Borromean windows of AAABB and its parts, in hollow wells

Particles move in the three-dimensional continuum at zero total momentum, with H = Σkᵢpᵢ² + gΣxᵢⱼ v(rᵢⱼ), p = −i∇ and v(r) = −r² exp(−r). Here k = ħ²/2m is 1/5 for A and 1 for B, and x is 0 for AA, 1 for AB and 0 for BB. Like particles are bosons. For AAB, ABB, AAAB, AABB and AAABB, numbered as written, bound the critical g above which H has negative spectrum. Which can be bound while none of their parts is?

Bounds are rounded outwards (lower ones down, upper ones up), which can only narrow a proved window. The table's ratios come from the printed bounds, and are also rounded outwards.

Counting nodes at zero energy shows that p² + gv first binds at g₀ ∈ [0.21685, 0.21686]. So a pair binds at g₀(kᵢ + kⱼ)/x, which is in [0.2602, 0.2603] for AB.
If the kinetic energy T is at least Σaᵢⱼpᵢⱼ², with each pᵢⱼ conjugate to rᵢⱼ, then H ≥ 0 for g ≤ g₀ min(a/x). The naive shares (kᵢ + kⱼ)/(number of bodies − 1) drop each pair's overall motion, and Hall and Post's (kᵢ + kⱼ)(mᵢ + mⱼ)/Σm do not. Better still, take a simplex with squared edges Dᵢⱼ, put (Dⱼₗ − Dᵢₗ)/2Dᵢⱼ of each spectator's pₗ into pᵢⱼ, match T whenever pᵢ = −pⱼ and the rest vanish, and tune D until a is nearly proportional to x. Shares and their equations are exact rationals, used unrounded, and decimals of a/x are rounded down. In the other direction, a trial state has negative energy above g = ⟨T⟩/⟨−Σxv⟩.

AAB. For AB, the naive a/x = 3/5 gives 0.1301, and Hall and Post's 0.6545 gives 0.1419. Edges D₁₂ = 24 and D₁₃ = 26 give p₁₂ = (p₁ − p₂)/2 and p₁₃ = (p₁ − p₃)/2 + (1/26)p₂. Matching needs
a₁₂ + 0.4260 a₁₃ ≈ 0.4
(1/4) a₁₂ + 1.2899 a₁₃ ≈ 1.2
so T = 0.004 p₁₂² + 0.9295 (p₁₃² + p₂₃²). Now a/x ≥ 0.9295, and nothing binds up to 0.2015. A Gaussian with ⟨r²⟩ ≈ (51.9, 56.1) has ⟨T⟩ ≤ 0.07479 and ⟨Σxv⟩ ≤ −0.2545, so its energy is negative from g = 0.2939.

ABB. For AB, the naive a/x = 3/5 gives 0.1301, and Hall and Post's 36/35 gives 0.2230. Edges D₁₂ = 35 and D₂₃ = 64 give p₁₂ = (p₁ − p₂)/2 + (29/70)p₃ and p₂₃ = (p₂ − p₃)/2. Matching needs
(1234/1225) a₁₂ + (1/4) a₂₃ = 6/5
(2048/1225) a₁₂ + a₂₃ = 2
so T = (1715/1444) (p₁₂² + p₁₃²) + (26/1805) p₂₃². Now a/x ≥ 1.187, and nothing binds up to 0.2574. A Gaussian with ⟨r²⟩ ≈ (56.1, 103) has ⟨T⟩ ≤ 0.09566 and ⟨Σxv⟩ ≤ −0.2545, so its energy is negative from g = 0.3759.

AAAB. For AB, the naive a/x = 2/5 gives 0.0867, and Hall and Post's 9/20 gives 0.0975. Edges D₁₂ = 300 and D₁₄ = 301 give p₁₂ = (p₁ − p₂)/2 and p₁₄ = (p₁ − p₄)/2 + (1/602)(p₂ + p₃). Matching needs
(3/2) a₁₂ + 0.4967 a₁₄ ≈ 0.4
(1/2) a₁₂ + 1.5033 a₁₄ ≈ 1.2
so T ≈ 0.002647 (p₁₂² + p₁₃² + p₂₃²) + 0.7973 (p₁₄² + p₂₄² + p₃₄²). Now a/x ≥ 0.7973, and nothing binds up to 0.1728. A Gaussian with ⟨r²⟩ ≈ (56.1, 56.1) has ⟨T⟩ ≤ 0.09633 and ⟨Σxv⟩ ≤ −0.3817, so its energy is negative from g = 0.2524.

AABB. For AB, the naive a/x = 2/5 gives 0.0867, and Hall and Post's 3/5 gives 0.1301. Edges D₁₂ = 54, D₁₃ = 77 and D₃₄ = 121 give p₁₂ = (p₁ − p₂)/2, p₁₃ = (p₁ − p₃)/2 + (23/154)p₂ + (2/7)p₄ and p₃₄ = (p₃ − p₄)/2. Matching needs
a₁₂ + 0.4918 a₁₃ ≈ 0.4
(1/4) a₁₂ + 1.4862 a₁₃ + (1/4) a₃₄ ≈ 1.2
(121/49) a₁₃ + a₃₄ = 2
so T ≈ 0.004364 p₁₂² + 0.8044 (p₁₃² + p₁₄² + p₂₃² + p₂₄²) + 0.01355 p₃₄². Now a/x ≥ 0.8044, and nothing binds up to 0.1744. A Gaussian with ⟨r²⟩ ≈ (39.4, 56.1, 88.2) has ⟨T⟩ ≤ 0.1298 and ⟨Σxv⟩ ≤ −0.5090, so its energy is negative from g = 0.2551.

AAABB. For AB, the naive a/x = 3/10 gives 0.0650, and Hall and Post's 0.4235 gives 0.0918. Edges D₁₂ = 96, D₁₄ = 123 and D₄₅ = 176 give p₁₂ = (p₁ − p₂)/2, p₁₄ = (p₁ − p₄)/2 + (9/82)(p₂ + p₃) + (53/246)p₅ and p₄₅ = (p₄ − p₅)/2. Matching needs
(3/2) a₁₂ + 0.6092 a₁₄ ≈ 0.4
(1/2) a₁₂ + 1.8469 a₁₄ + (1/4) a₄₅ ≈ 1.2
3.0712 a₁₄ + a₄₅ ≈ 2
so T ≈ 0.003984 (p₁₂² + p₁₃² + p₂₃²) + 0.6468 (p₁₄² + p₁₅² + p₂₄² + p₂₅² + p₃₄² + p₃₅²) + 0.01346 p₄₅². Now a/x ≥ 0.6468, and nothing binds up to 0.1402. A Gaussian with ⟨r²⟩ ≈ (43.9, 56.1, 80.2) has ⟨T⟩ ≤ 0.1568 and ⟨Σxv⟩ ≤ −0.7636, so its energy is negative from g = 0.2054.

Sums of correlated Gaussians (their number and time in brackets) give upper bounds. A cluster also has negative spectrum once any part of it does, which gives the better upper bound 0.2603 for ABB (from AB). The last column is the critical g relative to the g at which one of the cluster's pairs first binds, so it is at most 1.
cluster | critical g ≥ | ≤, small basis | ≤, large basis | ratio
AAB | 0.2015 | 0.2349 (8, 0.1 s) | 0.2342 (32, 1.5 s) | [0.774, 0.901]
ABB | 0.2574 | 0.2617 (8, 0.1 s) | 0.2605 (32, 0.7 s) | [0.988, 1.000]
AAAB | 0.1728 | 0.2122 (6, 0.3 s) | 0.2115 (28, 5.2 s) | [0.663, 0.813]
AABB | 0.1744 | 0.2119 (10, 0.5 s) | 0.2114 (48, 12 s) | [0.669, 0.813]
AAABB | 0.1402 | 0.1789 (6, 0.8 s) | 0.1784 (28, 22 s) | [0.538, 0.686]
AAB is bound with no bound part for 0.2342 < g ≤ 0.2602. For ABB no window below the pair's 0.2602 is proved. AAAB has negative spectrum before any pair does, but AAB is only excluded up to 0.2015, so which of them binds first is undecided. AABB has negative spectrum before any pair does, but AAB is only excluded up to 0.2015, so which of them binds first is undecided. AAABB has negative spectrum before any pair does, but AAAB is only excluded up to 0.1728, so which of them binds first is undecided.